Do 6fπ and 6hφ cross in FO¹⁶⁺?

An electron in ℝ³ has H = −½Δ − 9/r_A − 8/r_B in atomic units, with A and B fixed R apart. In ξ = (r_A+r_B)/R and η = (r_B−r_A)/R, the level 6fπ has axial angular momentum m = 1, 2 nodes in ξ and 2 nodes in η, and 6hφ has m = 3, no node in ξ and 2 nodes in η (the names are those of the united atom). Are their energies E(R) ever equal?

Bounds are rounded outwards (lower ones down, upper ones up). The column "apart by at least" and the percentage come from the printed bounds.

6fπ starts from charge 17's 6f as −289/72 − 0.4587R². 4pπ, 5dπ and 6fπ never cross, so at large R they end at −81/32 (n = 4 on A), −2 (n = 4 on B) and −81/50 (n = 5 on A), 6fπ with parabolic numbers n₁ = 2, n₂ = 1. There it is about −81/50 − 8/R + 20/(3R²).
6hφ starts from charge 17's 6h as −289/72 − 0.01497R². 4fφ, 5gφ and 6hφ never cross, so at large R they end at −81/32 (n = 4 on A), −2 (n = 4 on B) and −81/50 (n = 5 on A), 6hφ with parabolic numbers n₁ = 0, n₂ = 1. There it is about −81/50 − 8/R − 20/(3R²).
These series put 6fπ lower at small R and 6hφ lower at large R.

With E = −2p²/R², 2r_Ar_B(H−E) is the sum of X = −∂(ξ²−1)∂ + m²/(ξ²−1) + p²(ξ²−1) − 17Rξ on ξ > 1 and Y = −∂(1−η²)∂ + m²/(1−η²) + p²(1−η²) − Rη on |η| < 1. 6fπ pairs X's third eigenvalue α with Y's third β, and 6hφ the lowest with the third. As α + β grows with p and vanishes at the level, a level is above a trial energy exactly when its α + β > 0 there. On Laguerre and Legendre series, X and Y are diagonal plus a sum of squares. Dropping the squares beyond a cut gives exact floors under α and β, and zeroing the coefficients beyond it gives ceilings.
At R = 1.5 and p = 2.15, 6fπ has α ≤ −15.0 and β ≤ 14.6, so α + β ≤ −0.4; 6hφ has α ≥ −32.2 and β ≥ 32.9, so α + β ≥ 0.7. So 6fπ < −2(2.15/1.5)² < 6hφ.
At R = 2.5 and p = 3.48, 6fπ has α ≥ −18.3 and β ≥ 18.8, so α + β ≥ 0.5; 6hφ has α ≤ −38.2 and β ≤ 37.9, so α + β ≤ −0.3. So 6hφ < −2(3.48/2.5)² < 6fπ.
Hence they cross between 1.5 and 2.5. At 2.5, cuts at N Laguerre and L Legendre terms give:
N | L | 6hφ | 6fπ | apart by at least | time
4 | 4 | [−4.74, −3.89] | [−4.19, −3.75] | overlap | 6 ms
4 | 6 | [−3.925, −3.917] | [−3.858, −3.793] | 0.059 | 6 ms
5 | 8 | [−3.9176, −3.9175] | [−3.8230, −3.8225] | 0.0945 | 6 ms

Bisecting [1.5, 2.5], with cuts that enclose each level to 1/30 of their difference before rounding:
R | 6fπ | 6hφ | lower | N, L (each the larger of the two levels')
2 | [−4.011, −4.010] | [−3.980, −3.979] | 6fπ | 5, 7
2.2 | [−3.938, −3.936] | [−3.959, −3.958] | 6hφ | 5, 7
2.1 | [−3.9741, −3.9740] | [−3.9694, −3.9693] | 6fπ | 6, 7
2.15 | [−3.9556, −3.9554] | [−3.9639, −3.9638] | 6hφ | 6, 7
2.12 | [−3.96663, −3.96660] | [−3.96719, −3.96717] | 6hφ | 6, 8
2.11 | [−3.9704, −3.9703] | [−3.9683, −3.9682] | 6fπ | 6, 8
2.115 | [−3.96848, −3.96846] | [−3.96774, −3.96771] | 6fπ | 6, 8
A crossing lies in [2.115, 2.12], a range of 0.24%. The product RE falls as R grows, by the virial theorem, so the energy there is between 2.12×(−3.9667)/2.115 ≥ −3.977 and 2.115×(−3.9684)/2.12 ≤ −3.959, using long cuts for 6fπ's floor at 2.12 and its ceiling at 2.115.

There, uncertified, 6fπ has kinetic energy 3.18, ⟨ξ⟩ = 2.01 and ⟨η⟩ = −0.01 in its eigenfunctions of X and Y, and 6hφ has 3.74, 2.13 and −0.01, so the slopes differ by 0.56/2.12 ≈ 0.26.

Since RE falls, on a stretch [x, y] the difference 6fπ − 6hφ is at least (y × 6fπ's floor at y − x × 6hφ's ceiling at x)/y:
on [4.28, 5], (4.28×3.54 − 5×2.99)/5 ≥ 0.0402;
on [3.79, 4.28], (3.79×3.66 − 4.28×3.19)/4.28 ≥ 0.0509;
on [3.45, 3.79], (3.45×3.73 − 3.79×3.35)/3.79 ≥ 0.0453;
on [3.2, 3.45], (3.2×3.79 − 3.45×3.47)/3.45 ≥ 0.0453;
on [3.01, 3.2], (3.01×3.82 − 3.2×3.56)/3.2 ≥ 0.0331;
on [2.87, 3.01], (2.87×3.85 − 3.01×3.63)/3.01 ≥ 0.0409;
on [2.75, 2.87], (2.75×3.87 − 2.87×3.69)/2.87 ≥ 0.0181;
on [2.5, 2.509], (2.5×3.917 − 2.509×3.82)/2.509 ≥ 0.0829.
With 3 more such stretches, not shown, that excludes a crossing from 2.5 to 5.